Rydberg blockade on a 39-site patch of the honeycomb lattice, at detuning Δ = 0.5

39 atoms sit on a triangular grid of spacing 1 (dots are empty):
   .   .   .   1   2   .   .
 .   .   3   4   .   5   6
   .   .   .   7   8   .   .
 .   .   9  10   .  11  12
  13  14   .  15  16   .  17
18   .  19  20   .  21  22
  23  24   .  25  26   .  27
 .   .  28  29   .  30  31
   .   .   .  32  33   .   .
 .   .  34  35   .  36  37
   .   .   .  38  39   .   .
A radius of 2.3 blockades 169 pairs. No such pair may be doubly excited. In units of half the Rabi frequency, H = −Σ σˣᵢ − Δk on the allowed configurations, where k counts excited atoms and Δ = 0.5. Bound the lowest energy E₀.

Bounds, including those on Hψ/ψ, ⟨k⟩ and the cliques' levels, are rounded outwards (lower ones down, upper ones up). Widths come from the printed bounds.

Keeping the blockade only inside the cliques {1,2}, {3,4,7,9,10}, {5,6,8,11,12}, {13,14,18,19,23,24}, {15,16,20,21,25,26}, {17,22,27}, {28,29,32,34,35}, {30,31,33,36,37}, {38,39} enlarges the space, which can only lower the energy. Each clique is then a superatom whose drive grows as √size, with lowest level −(0.5 + √(0.25 + 4×6))/2 > −2.713, −(0.5 + √(0.25 + 4×5))/2 = −2.5, −(0.5 + √(0.25 + 4×3))/2 = −2 and −(0.5 + √(0.25 + 4×2))/2 > −1.687, so E₀ ≥ −2×2.713 − 4×2.5 − 2 − 2×1.687 = −20.8.

Off-diagonal elements are ≤ 0, so E₀ ≥ min Hψ/ψ for any ψ > 0 (Barta). The N(k) configurations with k excitations leave at most F(k) atoms free to be excited. Take ψ = 0.54ᵏ. Then Hψ/ψ (last column) is lowest for an excited set that leaves the most free:
k | N | such a set | F | −k/0.54 − 0.5k − 0.54F ≥
0 | 1 | {} | 39 | −21.06
1 | 39 | {3} | 33 | −20.18
2 | 572 | {1,6} | 29 | −20.37
3 | 4037 | {1,6,17} | 24 | −20.02
4 | 14,588 | {1,6,9,18} | 19 | −19.67
5 | 26,714 | {2,3,12,27,37} | 15 | −19.86
6 | 23,449 | {1,6,17,31,34,39} | 11 | −20.06
7 | 8643 | {1,6,9,16,18,27,37} | 6 | −19.71
8 | 968 | {1,6,10,17,25,31,34,39} | 3 | −20.44
9 | 16 | {1,6,9,16,18,27,28,37,38} | 0 | −21.17
So this ψ gives E₀ ≥ −21.17. From above, ψ = 0.45ᵏ weights the rows by N×0.2025ᵏ, mostly k = 1 (7.8%), k = 2 (23.2%), k = 3 (33.1%), k = 4 (24.2%), k = 5 (9.0%) and k = 6 (1.6%). The unrounded weights give ⟨k⟩ ≥ 3.057, so E₀ ≤ −(0.5 + 2/0.45)⟨k⟩ ≤ −15.11.

Now let ψ be any function of k. Barta gives E₀ ≥ −19.91 if every ratio r(k) = ψ(k+1)/ψ(k) has F(k)r(k) ≤ 19.91 − 0.5k − k/r(k−1). Rounding each down:
  r(0) = 19.91/39 → 0.51
  r(1) = (19.91 − 0.5 − 1/0.51)/33 → 0.528
  r(2) = (19.91 − 1 − 2/0.528)/29 → 0.521
  r(3) = (19.91 − 1.5 − 3/0.521)/24 → 0.527
  r(4) = (19.91 − 2 − 4/0.527)/19 → 0.543
  r(5) = (19.91 − 2.5 − 5/0.543)/15 → 0.546
  r(6) = (19.91 − 3 − 6/0.546)/11 → 0.538
  r(7) = (19.91 − 3.5 − 7/0.538)/6 → 0.566
  r(8) = (19.91 − 4 − 8/0.566)/3 → 0.591
and finally 19.91 − 4.5 − 9/0.591 ≈ 0.18 ≥ 0. This is a tridiagonal eigenproblem with squared off-diagonals (k+1)F(k) = 39, 66, 87, 96, 95, 90, 77, 48, 27. Rayleigh's upper bound replaces F(k) by its mean (k+1)N(k+1)/N(k), giving 39, 2²×572/39 ≈ 58.7, 3²×4037/572 ≈ 63.5, 4²×14588/4037 ≈ 57.8, 5²×26714/14588 ≈ 45.8, 6²×23449/26714 ≈ 31.6, 7²×8643/23449 ≈ 18.1, 8²×968/8643 ≈ 7.17, 9²×16/968 ≈ 1.34.

Barta's and Rayleigh's bounds, each optimized separately, with parameters counted after symmetry and widths relative to the 11.2072 that driving provably gains below −4.5:
  ψ(k), from the two tridiagonal eigenvalues (9 parameters): [−19.9034, −15.1695], 42%
  a factor per excited atom (22 parameters, 0.6 s): [−19.3037, −15.5899], 33%
  × a function of k (30 parameters, 2 s): [−18.0628, −15.6104], 22%
  × a factor per free atom (51 parameters, 3 s): [−16.2039, −15.6987], 4.5%
  eigenvector (all 79,027 configurations, 0.4 s): [−15.7073, −15.7072]

Elsewhere ψ(k) gives [−7.73, −6.94] at Δ = −4, [−17.68, −13.69] at Δ = 0, [−28.15, −21.18] at Δ = 2 and [−181.35, −180.06] at Δ = 20. For large Δ the ends approach −9Δ − 27/Δ and −9Δ − 1.34/Δ.